Spectral gap of a quantum graph with 13 vertices and 21 wires

The wires are AE, AJ, AK, BD, BE, CF, CM, DG, DJ, EL, FG, FH, GK, HK, IL, KL of length 1; AB, AC, DI, FI, HJ of length 3. The Hamiltonian is −d²/dx², with ψ continuous and outgoing slopes that add up to zero at each vertex, so λ₁ = 0. Bound the gap λ₂. How far does it rise when two vertices are merged?

Bounds are rounded outwards (lower ones down, upper ones up). Percentages and ratios come from the printed bounds.

Cutting CM disconnects the graph, so rearrangement compares it only with an interval of the same length 31 (Nicaise): λ₂ ≥ π²/961 ≥ 0.0102.

From above, take ψ linear on each wire, with A = −1, B = −4, C = 9, D = −3, E = −3, F = 4, G = 0, H = 2, I = −2, J = −2, K = 0, L = −2, M = 11.

wire | ℓ | ∫ψ′² | ∫ψ | ∫ψ²
AB | 3 | 3 | −15/2 | 21
AC | 3 | 100/3 | 12 | 73
AE | 1 | 4 | −2 | 13/3
AJ | 1 | 1 | −3/2 | 7/3
AK | 1 | 1 | −1/2 | 1/3
BD | 1 | 1 | −7/2 | 37/3
BE | 1 | 1 | −7/2 | 37/3
CF | 1 | 25 | 13/2 | 133/3
CM | 1 | 4 | 10 | 301/3
DG | 1 | 9 | −3/2 | 3
DI | 3 | 1/3 | −15/2 | 19
DJ | 1 | 1 | −5/2 | 19/3
EL | 1 | 1 | −5/2 | 19/3
FG | 1 | 16 | 2 | 16/3
FH | 1 | 4 | 3 | 28/3
FI | 3 | 12 | 3 | 12
GK | 1 | 0 | 0 | 0
HJ | 3 | 16/3 | 0 | 4
HK | 1 | 4 | 1 | 4/3
IL | 1 | 0 | −2 | 4
KL | 1 | 4 | −1 | 4/3
all | 31 | 130 | 2 | 1027/3

With its mean removed, λ₂ ≤ 130/(1027/3 − 2²/31) = 2418/6365 ≤ 0.3799.

On all such functions, ∫ψ′² − 0.36∫ψ² has the diagonal (2.587, 1.733, 1.733, 2.613, 2.64, 2.613, 2.64, 1.733, 0.8267, 1.733, 3.52, 2.64, 0.88) and the off-diagonals −1.06 for ℓ = 1 and −0.5133 for ℓ = 3. Of its pivots 2.59, 1.63, 1.63, 1.92, 0.800, 1.87, 1.01, 0.670, −1.28, 6.57, 3.90, 1.92, 0.045, one is negative, so these functions' gap exceeds 0.36. The rest of a general ψ vanishes at the vertices, adds its energy without a cross term, and costs at least π²/9. By Cauchy–Schwarz, 1/λ₂ ≤ 1/0.36 + 9/π², so λ₂ ≥ 0.2710. Dividing the wires into equal elements, the same two arguments give:

length | nodes | lower | upper | width/upper | time
1 | 23 | 0.334 | 0.347 | 3.7% | 3 ms
1/2 | 54 | 0.3362 | 0.3392 | 0.88% | 5 ms
1/4 | 116 | 0.33664 | 0.33737 | 0.22% | 10 ms
1/8 | 240 | 0.33673 | 0.33692 | 0.056% | 30 ms

On a wire of length ℓ, a solution of energy k² is fixed by its end values, which allows an exact count. The number of levels below k² is Σ⌊kℓ/π⌋ plus the number of negative Gaussian pivots of the vertex matrix with diagonal Σ cot kℓ and off-diagonals −1/sin kℓ.

Here every kℓ is below π, so only the pivots count.

k | pivots, A to M | count
0.58032 | 4.23, 2.64, 2.61, 3.13, 0.866, 2.82, 0.386, −4.75, 8.61, 5.39, 6.01, 2.91, 2.9×10⁻⁶ | 1
0.58033 | 4.23, 2.64, 2.61, 3.13, 0.866, 2.82, 0.385, −4.77, 8.60, 5.39, 6.01, 2.91, −7.2×10⁻⁵ | 2

The count alone gives 0.336771 ≤ λ₂ ≤ 0.336783, and its lower bound is 33 times the first one.

Merging is one constraint, so the new gap lies between λ₂ and λ₃. The same count gives λ₃ ≤ 0.3953, and is repeated for eight of the 78 pairs, starting where the trial ψ differs most.

merged | trial ψ at its vertices | new λ₂ ≥ | new λ₂ ≤ | change of midpoint
B with M | −4, 11 | 0.39260 | 0.39261 | +17%
C with J | 9, −2 | 0.39115 | 0.39116 | +16%
E with F | −3, 4 | 0.37377 | 0.37378 | +11%
B with K | −4, 0 | 0.35359 | 0.35360 | +5.0%
E with K | −3, 0 | 0.34930 | 0.34931 | +3.7%
G with L | 0, −2 | 0.34907 | 0.34908 | +3.7%
B with E | −4, −3 | 0.33997 | 0.33998 | +0.95%
J with L | −2, −2 | 0.33703 | 0.33704 | +0.08%

Among these, the largest rise is 17%, for B with M.